Temple's bound for H₇⁶⁺ as a piece of the square lattice

Nuclei 1–7, each of charge 1, are fixed in the xy plane at (0,0), (0,1), (0,2), (0,3), (1,3), (2,3) and (3,3), in units of 0.8. An electron in ℝ³, at distances r₁, …, r₇ from them, has H = −½Δ − 1/r₁ − … − 1/r₇ in atomic units. We enclose its ground energy E from a trial function's mean ⟨H⟩ and variance σ².

Bounds are rounded outwards (lower ones down, upper ones up), and gaps come from the printed numbers. Each basis's ⟨H⟩ and Eckart's numerator are rounded up, and ρ and Eckart's denominator down.

The point group C₂v makes the sites within {1,7}, {2,6} and {3,5} equivalent. The distances, which the sums use unrounded, are
site | to 1 | to 2 | to 3 | to 4 | to 5 | to 6 | to 7 | others' charge/distance, summed | ⟨H⟩ in its 1s orbital
1 | 0 | 0.8 | 1.6 | 2.4 | 2.53 | 2.88 | 3.39 | 3.33 | −3.28
2 | 0.8 | 0 | 0.8 | 1.6 | 1.79 | 2.26 | 2.88 | 4.47 | −3.93
3 | 1.6 | 0.8 | 0 | 0.8 | 1.13 | 1.79 | 2.53 | 4.96 | −4.24
4 | 2.4 | 1.6 | 0.8 | 0 | 0.8 | 1.6 | 2.4 | 4.58 | −4.02

The ground state has no node, so the group leaves it unchanged, and all trial functions below are invariant too. If ρ is at most the next level of that symmetry, then ⟨(H−E)(H−ρ)⟩ ≥ 0, so E ≥ ⟨H⟩ − σ²/(ρ − ⟨H⟩) once ⟨H⟩ < ρ. Birman–Schwinger with N Sturmian shells on each of the 7 sites and a bounded tail certifies these floors under the first three such levels:
N | lowest | second | third | time
2 | −6.09 | −5.25 | −4.38 | 20 ms
4 | −5.32 | −3.93 | −3.01 | 20 ms
6 | −5.25 | −3.77 | −2.89 | 50 ms
8 | −5.24 | −3.74 | −2.87 | 0.1 s
12 | −5.234 | −3.729 | −2.859 | 2.1 s
So take ρ = −3.73.

As a first trial function u, add up
e^(−0.4rᵢ²) + e^(−3rᵢ²) for i = 1,7;
−4e^(−0.4rᵢ²) + 4e^(−3rᵢ²) for i = 2,6;
9e^(−0.4rᵢ²) + 10e^(−3rᵢ²) for i = 3,5;
−6e^(−0.4r₄²) + 7e^(−3r₄²).
With T = −½Δ and V = T − H, normalized u has ⟨T⟩ = 1.31, ⟨V⟩ = 6.44, ‖Tu‖² = 4.86, 2⟨Tu,Vu⟩ = 22.89 and ⟨V²⟩ = 46.03. So ⟨H⟩ is in [−5.14, −5.13] and σ² = ‖Hu‖² − ⟨H⟩² ≈ 4.86 − 22.89 + 46.03 − 26.32, from unrounded integrals, is at most 1.69, which gives E ≥ −5.14 − 1.69/1.4 ≥ −6.35.

Now give each site Gaussians with exponents 0.08×2.5ʲ, j = 0–31 for s, 1–10 for p, 1–6 for d and 2–4 for f, and keep their combinations of that symmetry; the interval integrals take 14 s. Temple uses the Ritz vector, and Lehmann's bound is Temple's maximized over the basis, which grows in j or in angular momentum, whichever gives the smaller σ². The split is the percentage of σ² within 0.06 of a site, from 0.06 to 0.6, and beyond 0.6 (uncertified).
basis | size | ⟨H⟩ | σ² ≤ | split | Temple | Lehmann | its gap/(−E)
s, j≤3 | 16 | −5.137 | 1.81 | 34/52/14 | −6.43 | −6.29 | 22%
s, j≤6 | 28 | −5.207 | 0.765 | 73/20/7 | −5.73 | −5.69 | 9.2%
s, j≤10 | 44 | −5.208 | 0.236 | 48/31/21 | −5.37 | −5.36 | 2.9%
sp, j≤10 | 114 | −5.2305 | 0.123 | 94/4/2 | −5.313 | −5.308 | 1.5%
sp, j≤15 | 134 | −5.2305 | 0.0182 | 66/23/11 | −5.243 | −5.242 | 0.22%
sp, j≤20 | 154 | −5.23052 | 0.00765 | 18/55/27 | −5.2357 | −5.2350 | 0.086%
spd, j≤20 | 220 | −5.230912 | 0.00136 | 89/5/6 | −5.23182 | −5.23180 | 0.017%
spd, j≤25 | 240 | −5.230912 | 0.000274 | 46/26/28 | −5.23110 | −5.23108 | 0.0032%
spd, j≤31 | 264 | −5.2309129 | 0.000158 | 7/45/48 | −5.231019 | −5.231005 | 0.0018%
spdf, j≤31 | 306 | −5.2309185 | 5.18×10⁻⁵ | 19/49/32 | −5.230954 | −5.230950 | 0.00060%
In the last row Temple's bound is 5.18×10⁻⁵/1.50 ≈ 3.5×10⁻⁵ under ⟨H⟩, and beats the Sturmian floor −5.234.

Raising the top exponent from 763 to 74506 divides σ² by 6.8 and lifts Temple's bound by 0.070, while the unrounded ⟨H⟩ moves by 6×10⁻⁶. A missing cusp costs variance in proportion to (charge × ψ)² at the site. The best ψ has |ψ| = 0.12 at {1,7}, |ψ| = 0.40 at {2,6}, |ψ| = 0.73 at {3,5} and |ψ| = 0.63 at {4}, which, counting every site, predicts shares of 1%, 18%, 59% and 22% (rounded to total 100%); within 0.06 of the sites, the row sp, j≤10 has 2%, 18%, 58% and 22% (rounded to total 100%).

Leaving out some of the 306 functions moves the two unrounded bounds as follows:
left out | ⟨H⟩ rises by | Lehmann falls by
j>10 | 5.7×10⁻⁶ | 0.073
exponents up to 0.2 | 3.4×10⁻⁶ | 1.7×10⁻⁵
p | 0.00023 | 0.0051
d | 0.00011 | 0.0018
f | 5.6×10⁻⁶ | 5.5×10⁻⁵
those on {1,7} | 0.00034 | 0.00046
those on {2,6} | 0.0032 | 0.0055
those on {3,5} | 0.012 | 0.084
those on {4} | 0.0038 | 0.0049

The second level's floor from N = 2, −5.25, is under E itself and can't serve as ρ. With ρ = −3.93 from N = 4, Temple's last gap would be 4.0×10⁻⁵ in place of 3.5×10⁻⁵. Ignoring symmetry, ρ couldn't exceed the first excited level, about −4.269 (uncertified), which would widen the gap at least 1.5-fold. Lehmann's method with two levels under ρ = −2.86 gives E ≥ −5.230939. Its floor for the second level of this symmetry, with the second Ritz value, puts that level in [−3.725117, −3.725049], which is [1.505801, 1.505890] above E. By Eckart's inequality, at most (⟨H⟩ − E)/(ρ − E) ≤ 2.1×10⁻⁵/1.50 ≤ 1.4×10⁻⁵ of the last Ritz vector's squared norm lies outside the true state. Altogether −5.230939 ≤ E ≤ −5.2309185.